Is there a gap in a qutrit chain with the moves 01 ↔ 21, 10 ↔ 11 and 12 ↔ 20?

Each site of an infinite chain has the states |0⟩, |1⟩, |2⟩, and H = Σhᵢ, where hᵢ acts on 2 consecutive sites as P₁ + 2P₂ + P₃, with orthogonal projectors on
P₁: |01⟩ − 2|21⟩
P₂: 2|10⟩ − |11⟩
P₃: |12⟩ − 2|20⟩
Bound Δ, the infimum of the positive spectrum over all finite defects and domain walls between zero-energy states.

All bounds are rounded outwards (lower ones down, upper ones up). The percentage width comes from the printed bounds.

Up to period 3, the repeating patterns on which no term acts are 0 and 2.

Upper bounds. H maps a finite defect in such patterns only to other shapes and positions of it, and any positive level among these is at least Δ. A search of hundreds of defects for low levels gave these examples:
- …000 1 222…, …000 21 222…, …000 20 222… and …000 220 222… form a closed class, which stays in place. On it 5H = [[2,−2,−2,0], [−2,5,0,−2], [−2,0,4,0], [0,−2,0,4]]. Here there is 1 zero mode, and the next level is (5 − √5)/5 ≤ 0.5528.
- …000 100 222… belongs to a closed class of 28 shapes, which stays in place. Here there is 1 zero mode, and the next level is at most 0.2845.

On 3 sites, h₁+h₂ splits the strings on which it acts into connected classes:
001 021 (and 1 more with this spectrum): [[1,−2], [−2,4]]/5, eigenvalues 0, 1
010 011 210 211: [[9,−4,−2,0], [−4,3,0,−2], [−2,0,12,−4], [0,−2,−4,6]]/5, eigenvalues 0, 1, 2, 3
012 020 212 220: [[2,−2,−2,0], [−2,4,0,0], [−2,0,5,−2], [0,0,−2,4]]/5, characteristic polynomial x(x − 1)(5x² − 10x + 4), eigenvalues 0, (5 − √5)/5, 1, (5 + √5)/5
100 101 110 111 121 201 221: [[8,0,−4,0,0,0,0], [0,9,0,−4,−2,0,0], [−4,0,10,−4,0,0,0], [0,−4,−4,4,0,0,0], [0,−2,0,0,5,−2,0], [0,0,0,0,−2,5,−2], [0,0,0,0,0,−2,4]]/5, eigenvalues 0, 0.367, 0.838, 1.15, 1.49, …
102 112 120 200: [[8,−4,0,0], [−4,3,−2,0], [0,−2,5,−2], [0,0,−2,4]]/5, characteristic polynomial x(25x³ − 100x² + 119x − 40), eigenvalues 0, 0.571, 1.34, 2.09

A short certificate, checked exactly, is M = 0.5{h₁,h₂} + 0.5{h₂,h₃} + {h₁,h₃} + ΣᵢΣ_P aᵢ(P) g(P) Pᵢ ≥ 0, where h = Σg(P) P:
projector | g | a₁, a₂, a₃ | g − Σa
P₁ | 1 | 0.12, 0.5, 0.3 | 0.08
P₂ | 2 | 0.6, 1, 0.32 | 0.08
P₃ | 1 | 0.3, 0.44, 0.18 | 0.08
The anticommutators have total weight 1 at each distance up to 2, as in H², and farther terms commute and have products ≥ 0. So the translates of M add up to at most H² − 0.08H, and Δ ≥ 0.08.

Lower bounds. Let εₘ be the least nonzero level of m consecutive terms with open ends. Terms more than 1 apart commute, so their products are ≥ 0, and ‖h‖ ≤ 2. Squaring the block and adding its translates, as Knabe did, then gives Δ ≥ (mεₘ − 2)/(m − 1), which no length below makes positive. More flexibly, a semidefinite program makes Σᵢⱼhᵢhⱼ/(m − |i − j|) − γΣhᵢ/m + Y⊗1 − 1⊗Y ≥ 0 on the block, where Y acts on the excited states of m − 1 terms, within each class of strings that they connect. Over all translates Y cancels and only distant products are missing, so H² ≥ γH and Δ ≥ γ.
m | largest matrix | εₘ ≥ | in the class of | unknowns in Y | γ | seconds
2 | 7 | 0.3667 | 100 | 3 | fails (≈ −0.15) | 0.02
3 | 20 | 0.2844 | 1002 | 41 | 0.161 | 0.09
4 | 61 | 0.2418 | 10002 | 426 | 0.209 | 0.4
5 | 182 | 0.2302 | 100002 | 4038 | 0.219 | 19

What mattered at m = 4. Each version of that inequality is limited by a worst block state (uncertified), whose products at distance 0, 1, … add up to about the best γ, in units of its energy. With Y = 0 it has 10, 39, 42, 9% of its energy on successive terms, whereas Y forces equal shares.
version | % of its energy in the leading parts of h | products by distance | γ
Y = 0 | P₃: 45, P₁: 43, P₂: 12 | 1.123, −1.195, 0.054, 0.001 | none
no products beyond distance 1 | P₃: 48, P₁: 42, P₂: 10 | 1.1021, −1.0037 | 0.0984
full | P₃: 64, P₁: 31, P₂: 5 | 1.053, −0.872, 0.028, 0.002 | 0.209

So 0.219 ≤ Δ ≤ 0.2845, a width of 23% of the upper bound.